Anisotropic chiral Rabi model: lowest level of a sector

A doublet (σz = ±1, σ₊ = σ₋† = |↑⟩⟨↓|) couples to untruncated oscillators a and b. In units of a's quantum,
H = a†a + b†b + 0.2(aσ₊ + a†σ₋) + 1.5(b†σ₊ + bσ₋).
Enclose the lowest energy E among the states that H connects to |0,0,↑⟩ (no quanta in a, none in b).

Bounds are rounded outwards (lower ones down, upper ones up). Gaps, misses and percentage errors come from the printed numbers.

bσ₋ annihilates |0,0,↑⟩, and a†σ₋ and b†σ₊ alternately generate |0,0,↑⟩, |1,0,↓⟩, |1,1,↑⟩, |2,1,↓⟩, |2,2,↑⟩, …. In this chain d(n) = ⟨n|H|n⟩ and β(n) = ⟨n−1|H|n⟩², counting sites from 0.
|j,j,↑⟩: d(2j) = j + j = 2j, β(2j) = 2.25j.
|j+1,j,↓⟩: d(2j+1) = (j+1) + j = 2j + 1, β(2j+1) = 0.04(j+1).
Thus d = 0, 1, 2, 3, 4, 5, 6, 7, … and β = 0, 0.04, 2.25, 0.08, 4.5, 0.12, 6.75, 0.16, ….

For any weight q > 0, a link can lower the energy by at most qψ(n)² + (β/q)ψ(n−1)², by a completed square. So H ≥ diag R, with R(n) = d(n) − q(n) − β(n+1)/q(n+1) and q(0) = 0. The weights q(2j) = 2j and q(2j+1) = 0.16(j+1) give
R(2j) = 2j − 2j − 0.25 = −0.25,
R(2j+1) = 2j + 1 − 0.16(j+1) − 1.125 = 1.84j − 0.285.
So R = −0.25, −0.285, −0.25, 1.555, −0.25, … and E ≥ R(1) = −0.285.

Now keep sites 0 to 4 exact. For the tail, q(2j) = 1.5j and q(2j+1) = 0.8(j+1) give
R(2j) = 2j − 1.5j − 0.05 = 0.5j − 0.05,
R(2j+1) = 2j + 1 − 0.8(j+1) − 1.5 = 1.2j − 1.3.
Beyond site 4, R(n) ≥ R(5) = 1.1 ≥ x = −0.217, so there the pivots of H − x, eliminated inwards by p(n) = d(n) − x − β(n+1)/p(n+1), are at least q(n). From q(5) = 2.4, rounding down:
p(4): 4.217 − 0.12/2.4 → 4.167
p(3): 3.217 − 4.5/4.167 → 2.137
p(2): 2.217 − 0.08/2.137 → 2.1795
p(1): 1.217 − 2.25/2.1795 → 0.1846
p(0): 0.217 − 0.04/0.1846 → 0.0003
All are positive, so E ≥ −0.217. The state ψ = (92, −100, 69, −9, 5) has Σψ² = 23331 and Σdψ² = 10000 + 9522 + 243 + 100 = 19865, and the links subtract 2(9200√0.04 + 6900√2.25 + 621√0.08 + 45√4.5) ≥ 24922.2, so ⟨H⟩ ≤ (19865 − 24922.2)/23331 ≤ −0.2167.

The coupling lowers the level by S = d(0) − E ≈ 0.217. Each row is a separate certificate, whose pivots keep more digits than the worked ones.
last site kept | lower (pivots) | upper (chain cut there) | gap/S | time
1 | −0.58 | −0.03 | 2.5 | 3 ms
2 | −0.220 | −0.209 | 0.051 | 3 ms
3 | −0.2188 | −0.2143 | 0.021 | 3 ms
4 | −0.216849 | −0.216803 | 2.1e-4 | 4 ms
5 | −0.2168328 | −0.2168243 | 3.9e-5 | 3 ms
6 | −0.216829871 | −0.216829814 | 2.6e-7 | 3 ms

The bound −0.285 misses by 31% of S, of which 39% is ⟨R⟩ − R(1) and 61% the dropped squares. Uncertified, ⟨a†a⟩ ≈ 0.640, ⟨b†b⟩ ≈ 0.208 and ⟨σz⟩ ≈ 0.136.

Second-order perturbation theory about site 0 gives 0 − 0.04/1 ≈ −0.0400, which is too high by 81% of S. Fourth order adds (0.04/1²)(0.04/1 − 2.25/2) ≈ −0.0434, and the sum, −0.0834, is too high by 61% of S.

With the couplings scaled by λ, new round weights, and the miss and S taken from each row's upper bound:
λ | bound from the least R | E | its miss/S
0.25 | −0.003125 | [−0.002682, −0.002681] | 17%
0.5 | −0.01600 | [−0.01364, −0.01363] | 17%
1.5 | −2.415 | [−0.905, −0.904] | 167%
2 | −3.55 | [−1.70, −1.69] | 110%
3 | −12.53 | [−3.55, −3.54] | 254%